Exactly solvable pieces for the mixed-spin (1, 1/2) Heisenberg model on a bond-depleted diamond lattice, J = (1, 1, 1, 2/3)

Spins 1 (A sites) and 1/2 (B sites) sit on an infinite diamond lattice with 1/6 of its bonds removed. Its 3D cell has six sites (A1, A2, B1 to B4), and B3(−1,0,−1) is B3 shifted by (−1,0,−1) cells. Each cell's ten bonds form four symmetry classes:
class 1, J₁ = 1: A1–B1, A1–B3(−1,0,−1), A2–B2, A2–B4(0,−1,−1) (making three-site paths)
class 2, J₂ = 1: B1–B4, B2–B3 (making dimers)
class 3, J₃ = 1: A1–A2, A1–A2(−1,0,0) (making chains)
class 4, J₄ = 2/3: B1–B2(0,1,0), B3–B4 (making dimers)
H = Σ J Sᵢ·Sⱼ counts each bond once, with ħ = 1. Bound the ground-state energy per site, e.

Decimal bounds are rounded outwards (lower ones down, upper ones up). Gaps and percentages come from the printed numbers.

Let cₖ be the mean of ⟨S·S⟩ over class k. The classes have 2/3, 1/3, 1/3 and 1/3 bonds per site, so e = (2/3)c₁ + (1/3)c₂ + (1/3)c₃ + (2/9)c₄. An operator inequality on a small piece, averaged over its symmetry copies, constrains c₁, c₂, c₃ and c₄ in any state. Minimizing e under such constraints gives a lower bound. A piece's sites are numbered as listed, and a sum of spins shares its letter with its quantum number.

Single bonds allow −1 ≤ c₁ ≤ 1/2 for spins 1/2 and 1, −3/4 ≤ c₂, c₄ ≤ 1/4 for spins 1/2 and 1/2 and −2 ≤ c₃ ≤ 1 for spins 1 and 1, so e ≥ −7/4, with the optimum c = (−1, −3/4, −2, −3/4).

Stars.
(a) On the two-arm star {B1, B4, A1}, K = S₂+S₃ and T = S₁+K give S₁·K = (1/2)T(T+1) − (1/2)K(K+1) − 3/8, with minimum −5/4 at (K, T) = (3/2, 1) (next −3/4 at (1/2, 0), then 1/4 at (1/2, 1)). Its bonds 1–3 (class 1) and 1–2 (class 2) give c₁ + c₂ ≥ −5/4, which the last optimum's −7/4 violates.
(b) On the three-arm star {B1, B4, B2(0,1,0), A1}, K = S₂+S₃+S₄ and T = S₁+K give S₁·K = (1/2)T(T+1) − (1/2)K(K+1) − 3/8, with minimum −3/2 at (K, T) = (2, 3/2) (next −1 at (1, 1/2), then 0 at (0, 1/2)). Its bonds 1–4 (class 1), 1–2 (class 2) and 1–3 (class 4) give c₁ + c₂ + c₄ ≥ −3/2, which the last optimum's −5/2 violates.
(c) On the four-arm star {A1, B1, B3(−1,0,−1), A2, A2(−1,0,0)}, K = S₂+S₃+S₄+S₅ and T = S₁+K give S₁·K = (1/2)T(T+1) − (1/2)K(K+1) − 1, with minimum −4 at (K, T) = (3, 2) (next −3 at (2, 1), then −2 at (1, 0)). Its bonds 1–2, 1–3 (class 1) and 1–4, 1–5 (class 3) give 2c₁ + 2c₃ ≥ −4, which the last optimum's −6 violates.
By (a), (b) and (c), e = (1/9)(c₁ + c₂) + (2/9)(c₁ + c₂ + c₄) + (1/6)(2c₁ + 2c₃) ≥ −5/36 − 1/3 − 2/3 = −41/36, now at c = (−1, −1/4, −1, −1/4).

Trial states give upper bounds.
Put A2, B1 and B3 down and A1, B2 and B4 up in every cell. Then 4 of 4, 2 of 2, 2 of 2 and 2 of 2 bonds are antiparallel, so c = (−1/2, −1/4, −1, −1/4) and e ≤ −29/36 < −0.8055.
On each antiparallel bond, with i up and j down, now apply exp(−2iθ SˣᵢSʸⱼ), and write s = sin θ, u = cos θ. These gates commute, and a partner of spin S shortens a site's mean spin by u^(2S). Summing 2S over a site's partners gives m = 6 (A1, A2) and 4 (B1, B2, B3, B4). With g = uᵐ⁻¹, a gated bond's ⟨S·S⟩ is multiplied by gᵢgⱼ + s(gᵢ + gⱼ):
  c₁ = −(1/2)u⁸ − (1/2)su³ − (1/2)su⁵
  c₂ = −(1/4)u⁶ − (1/2)su³
  c₃ = −u¹⁰ − 2su⁵
  c₄ = −(1/4)u⁶ − (1/2)su³
At s = 0.2, c ≈ (−0.6090, −0.3152, −1.1766, −0.3152) and e ≤ −0.9733.

Each row keeps the pieces above it, except in the last column. Gaps run from the exact fractions above to the −0.9733 of the gated state, relative to its magnitude.
pieces added | inequalities kept for these pieces (the strongest for each left side) | e ≥ | gap | e ≥ from these and single bonds
single bonds | 8 | −1.7500 | 80% | −1.7500
stars | 9 | −1.1389 | 17% | −1.1389
Of the inequalities kept in all rows together, six aren't printed above, as no bound in the table needs them.

So −1.1389 ≤ e ≤ −0.9733. The gated state leaves slack 0.3258 in (a), 0.2606 in (b) and 0.4288 in (c). Multiplied by 1/9, 2/9 and 1/6, that is 22%, 35% and 43% of the gap of 0.1656. With e ≤ −0.9733, the inequalities above force c₁ ≤ 0.166; c₃ ≤ −0.503.

Varying J₂ alone also uses:
  c₁ + c₄ ≥ −5/4, from equal weights on the two-arm star {B1, B2(0,1,0), A1}
The bound is then a broken line:
J₂ | optimal c | e ≥
0 to 1 | (−1, −1/4, −1, −1/4) | −19/18 − (1/12)J₂
1 to 2 | (−1/2, −3/4, −3/2, −1/4) | −8/9 − (1/4)J₂